Contact forces on a line: energy bounds for AAB, AAC and AABC with masses 2 : 6 : 1

Particles on a continuous line, at zero total momentum, have H = Σpᵢ²/2mᵢ − Σgᵢⱼ δ(xᵢ − xⱼ), with ħ = 1, masses m_A = 2, m_B = 6 and m_C = 1, and couplings g_AA = 1, g_AB = 2, g_AC = 1 and g_BC = −1. Like particles are bosons. Bound the bottom E of the spectrum of AAB, AAC and AABC, and test its stability.

Bounds given as decimals are rounded outwards (lower ones down, upper ones up), and decimal values of ε down. Percentages come from the printed numbers.

Pairs. If the kinetic energy is shared out as Σaᵢⱼpᵢⱼ², with pᵢⱼ conjugate to xᵢ − xⱼ, each attractive pair contributes at least −g²/4a. With μ the reduced mass, the naive a = 1/[2μ(N − 1)], for N particles, drops the pairs' overall motion, and Hall and Post's a = (mᵢ + mⱼ)/(2μΣm) does not. Their optimized version also mixes spectators' momenta into each pᵢⱼ (particles are numbered alphabetically). Percentages are gaps to the best upper bound, relative to its size.
For AAB, the attractive pairs AA and AB get a = (1/4, 1/6) and E ≥ −1 + 2 × (−6) = −13 (63%), or a = (1/5, 4/15) and E ≥ −5/4 + 2 × (−15/4) = −35/4 (9.4%). With p₁₂ = (p₁ − p₂)/2 and p₁₃ = (p₁ − p₃)/2 − (3/11)p₂, the shares can be a = (0.16963, 0.27663), rounded down, and E ≥ −8.704 (8.8%).
For AAC, the attractive pairs AA and AC get a = (1/4, 3/8) and E ≥ −1 + 2 × (−2/3) = −7/3 (51%), or a = (2/5, 9/20) and E ≥ −5/8 + 2 × (−5/9) = −125/72 (12%). With p₁₂ = (p₁ − p₂)/2 and p₁₃ = (p₁ − p₃)/2 + (1/7)p₂, the shares can be a = (0.3818, 0.4631), rounded down, and E ≥ −1.735 (12%).
For AABC, the attractive pairs AA, AB and AC get a = (1/6, 1/9, 1/4) and E ≥ −3/2 + 2 × (−9) + 2 × (−1) = −43/2 (154%), or a = (2/11, 8/33, 9/44) and E ≥ −11/8 + 2 × (−33/8) + 2 × (−11/9) = −869/72 (43%). With p₁₂ = (p₁ − p₂)/2, p₁₃ = (p₁ − p₃)/2 − (19/72)p₂ − (1/6)p₄ and p₁₄ = (p₁ − p₄)/2 + (159/428)p₂ + (83/214)p₃, the shares can be a = (0.17312, 0.27069, 0.33174), rounded down, and E ≥ −10.340 (22%).

Orderings. Cut space into the orderings of the particles, and split each contact's g into shares y and y′ for the two orderings that meet there. In one ordering, give the particles numbers u that step up by y from left to right. Completing the squares |∂ᵢΨ + 2mᵢuᵢΨ|², with Σmu shifted to 0, absorbs those shares and leaves the energy ε = −2[Σmu² − (Σmu)²/Σm], so E ≥ min ε. One choice is y = g/2. Another is Barta's, 2mᵢuᵢ = −∂ᵢ ln ψ for ψ = exp(−Σκᵢⱼ|xᵢ − xⱼ|) with κ = μg, and then ε is ψ's local energy. Mirror images are counted together.
For AAB, κ = 1 (AA) and 3 (AB).
ordering | ε for y = g/2 | 2mu from ψ | its ε
AAB | −8 | −4, −2, 6 | −8
ABA | −8 | −4, 0, 4 | −8
The local energy is the same in every ordering, so ψ is the exact ground state.
For AAC, κ = 1 (AA) and 2/3 (AC).
ordering | ε for y = g/2 | 2mu from ψ | its ε
AAC | −7/5 | −5/3, 1/3, 4/3 | −29/18
ACA | −2 | −5/3, 0, 5/3 | −25/18
Halving is limited by ACA, where u = (0, 1/2, 1) and E ≥ −2[9/4 − (5/2)²/5] = −2 (29%). Barta's choice is limited by AAC, and gives E ≥ −29/18 (4.0%).
For AABC, κ = 1 (AA), 3 (AB), 2/3 (AC) and −6/7 (BC).
ordering | ε for y = g/2 | 2mu from ψ | its ε
AABC | −8 | −14/3, −8/3, 48/7, 10/21 | −709/63
AACB | −16/11 | −14/3, −8/3, 46/21, 36/7 | −745/63
ABAC | −133/11 | −14/3, 6/7, 10/3, 10/21 | −529/63
ABCA | −37/11 | −14/3, 6/7, −6/7, 14/3 | −713/63
ACAB | −157/11 | −14/3, 6/7, −4/3, 36/7 | −533/63
BAAC | −133/11 | −36/7, 4/3, 10/3, 10/21 | −349/63
Halving is limited by ACAB, where u = (0, 1/2, 1, 2) and E ≥ −2[105/4 − (29/2)²/11] = −157/11 (69%). Barta's choice is limited by AACB, and gives E ≥ −745/63 (40%).

Best shares. Maximizing min ε, with y + y′ ≥ g at each contact, is a convex problem, whose solution is rounded here. The last column compares its multipliers with the orderings' probabilities in the best one-term trial state, each rounded so that they add up to 1. For AAC:
ordering | y | ε | probability
AAC | 0.5, 0.56 | −1.550 | 0.731 / 0.723
ACA | 0.44, 0.44 | −1.549 | 0.269 / 0.277
So E ≥ −1.550, and with six decimals in y, E ≥ −1.54951 (0.061%, 0.01 s).
For AABC:
ordering | y | ε | probability
AABC | 0.5, 1.028, −0.178 | −8.542 | 0.253 / 0.226
AACB | 0.5, 1.618, −0.822 | −8.550 | 0.042 / 0.032
ABAC | 1.025, 0.972, −0.423 | −8.549 | 0.340 / 0.358
ABCA | 1.091, −0.5, 1.423 | −8.542 | 0.086 / 0.067
ACAB | 1.304, −0.618, 0.909 | −8.546 | 0.061 / 0.050
BAAC | 0.975, 0.5, −0.304 | −8.547 | 0.218 / 0.267
So E ≥ −8.550, and with six decimals in y, E ≥ −8.546 (1.0%, 0.03 s).

Upper bounds. The state exp(−Σ c × gap between neighbours) is continuous if each rate c depends only on the two groups that the gap separates, and an ordering then has weight Π1/c, as does its mirror image.
For AAC, ψ has c = 5/3 (A|AC) and 4/3 (C|AA), and the weighted mean of its ε gives E ≤ −65/42. Rates (1.7, 1.3) give −1.54808, and a sum of six such terms gives −1.54856 (0.07 s).
For AABC, ψ has c = 14/3 (A|ABC), 36/7 (B|AAC), 10/21 (C|AAB), 22/3 (AA|BC) and 80/21 (AB|AC), and the weighted mean of its ε gives E ≤ −8.157. Rates (4.4, 5.9, 0.83, 6.8, 4.3) give −8.397, and a sum of six such terms gives −8.461 (2.6 s).

Result. The same method bounds the fragments, whose energies are the break-up thresholds. For AAB, E = −8. The thresholds obey E(AB) ≥ −3 and E(AA) ≥ −1/2, so AAB is stable by at least 5.0. For AAC, −1.54951 ≤ E ≤ −1.54856. The thresholds obey E(AA) ≥ −1/2 and E(AC) ≥ −1/3, so AAC is stable by at least 1.0. For AABC, −8.546 ≤ E ≤ −8.461. The thresholds obey E(AAB) ≥ −8.000, E(AC) + E(AB) ≥ −3.334, E(ABC) ≥ −3.064 and E(AAC) ≥ −1.550, and the rest are no lower than the last, so AABC is stable by at least 0.46.